An infinite zigzag chain of SN, with a cell of 5.1 bohr and model ions

The chain runs along x with period a = 5.1 bohr, and each cell holds S at (0, 0.8, 0) and N at (1/2, −0.8, 0), given as (x/a, y, z) with y and z in bohr. The atoms are clamped model ions, with Z = 6, r_c = 0.8 for S, and Z = 5, r_c = 0.63 for N. They repel as point charges, and attract an electron by −Z[erf(2r/r_c + 2) + erf(2r/r_c − 2)]/2r. Electrons, N = 11 per cell, move in all of three-dimensional space with kinetic energy p²/2 and repulsion 1/r (atomic units). Bound the ground-state energy per cell, e, in the limit of long periodic supercells.

Bounds are rounded outwards (lower ones down, upper ones up). Gaps and percentages come from the printed numbers.

From below. Replace the repulsion by erf(r/s)/r with s = 1.3, which is smaller and has a positive Fourier transform. Its energy then lies above its tangent at any reference charge (Onsager). Neutralize each ion by Gaussian clouds ∝ exp(−r²/w²), with the charges S 3.3 (w = 1.6) + 2.7 (w = 1.9); N 2.8 (w = 1.3) + 2.2 (w = 1.7). The electrons become independent, and a cloud of charge q adds q erf(r/√(w² + s²))/r to its ion's potential, which makes it short-ranged:

r | 0.4 | 0.8 | 2 | 4
S | 1.9 | −0.76 | −0.58 | −0.014
N | 0.95 | −2.1 | −0.38 | −0.0060

The constants per cell are −N/(s√π) = −4.774 for the electrons' self-energy, −13.058 for the clouds', and 2.200 from the leftover repulsions Σqq′ erfc(d/√(w² + w′² + s²))/d between sites at distance d. They come from these pairs, at unrounded d:

pair | d | number per cell | energy
S–N | 3.010 | 2 | 2.110
S–S | 5.100 | 1 | 0.070
N–N | 5.100 | 1 | 0.020
others | – | – | 0.0003

Neumann walls can only lower the levels, so cut space at a centred tube of cross-section 11 × 10. Outside it the potential exceeds −0.0032, so nothing there lies below the Fermi level, −0.0471. Each screened ion's potential is negative from the walls on, so adding its mirror images lowers the potential inside and makes it periodic. Those bands are certified with 4422 cosine and plane waves, where a Schur complement for the others costs 0.0018, and on 19 k-points, where concavity in k costs 0.0058. With both allowances they sum to at least −5.103, and the occupied ones, with all but the farthest waves' part of that complement, are:

band | parity | near k = 0 | sampled range | electrons | energy
1 | even in z | −1.094 | −1.094 to −0.982 | 2 | −2.094
2 | even in z | −0.479 | −0.816 to −0.479 | 2 | −1.307
3 | even in z | −0.422 | −0.423 to −0.277 | 2 | −0.748
4 | odd in z | −0.336 | −0.336 to −0.159 | 2 | −0.552
5 | even in z | −0.151 | −0.251 to −0.097 | 2 | −0.297
6 | odd in z | 0.034 | −0.157 to 0.041 | 0.53 | −0.059
7 | even in z | −0.091 | −0.091 to 0.135 | 0.47 | −0.040
The energies total −5.097. Concavity, the farthest waves and rounding take off another 0.006.

From above. Take Bloch orbitals that vanish on the walls (3923 waves, periodic parts frozen around each of 7 k-points). Confining the electric field to the tube can only raise its energy (Thomson), which bounds the electrostatics by an Ewald sum over mirror images, whose cores only repel. The freezing damps exchange at separation r by no more than a factor 1 − (r/19)², and what lies beyond is negative and dropped.

trial state | kinetic | ions and Hartree ≤ | exchange ≤ | e ≤ | time
unpolarized | 7.680 | −20.611 | −3.866 | −16.79 | 8 s

The lower bound depends on the clouds as follows, each with its own s. The sums list the three constants in the order above, and gaps are relative to the trial state's exchange energy.

clouds | s | constants + bands | e ≥ | gap to −16.79, over 3.866 | time
points (w = 0) | 2 | −3.103 − 17.208 + 0.667 − 4.190 | −23.84 | 182% | 18 s
S 6 (w = 1.7); N 5 (w = 1.5) | 1.3 | −4.774 − 13.101 + 2.136 − 5.001 | −20.74 | 102% | 17 s
S 3.3 (w = 1.6) + 2.7 (w = 1.9); N 2.8 (w = 1.3) + 2.2 (w = 1.7) | 1.3 | −4.774 − 13.058 + 2.200 − 5.103 | −20.74 | 102% | 16 s

At fixed clouds, s trades two losses, measured here in the best trial state: the dropped repulsion erfc(r/s)/r, mirror images included, and the energy of the density's fluctuations about its mean.

s | dropped repulsion | fluctuations | constants + bands | e ≥
0.59 | 0.366 | 6.96 | −10.519 − 14.586 + 1.478 − 1.530 | −25.16
0.91 | 0.897 | 3.58 | −6.820 − 13.977 + 1.733 − 2.612 | −21.68
1.3 | 1.86 | 1.94 | −4.774 − 13.058 + 2.200 − 5.103 | −20.74
1.6 | 2.81 | 1.32 | −3.879 − 12.297 + 2.673 − 7.719 | −21.23
2 | 4.25 | 0.854 | −3.103 − 11.289 + 3.444 − 11.649 | −22.60

The walls can also be moved in. The spreads are the electrons' uncertified rms y and z.

tube | potential outside ≥ | e ≥ (Neumann) | spread | e ≤ (Dirichlet) | spread
7 × 6 | −0.19 | −21.19 | some at the floor | −16.15 | 1.26, 1.03
9 × 8 | −0.028 | −20.79 | 1.44, 1.15 | −16.71 | 1.39, 1.13
11 × 10 | −0.0032 | −20.74 | 1.43, 1.14 | −16.79 | 1.44, 1.14

So −20.74 ≤ e ≤ −16.79, a gap of 0.359 per electron. Per cell it is 102% of the trial exchange energy and 24% of the upper bound's size. Narrowing the tube to 7 × 6 costs 0.45 below and 0.64 above, and there the proved floor outside, which is not sharp, limits the Fermi level. At s = 1.3 the two losses make up 47.1% and 49.1% of the gap, and the band sum's allowances 0.2%, which leaves 3.6% for the rest.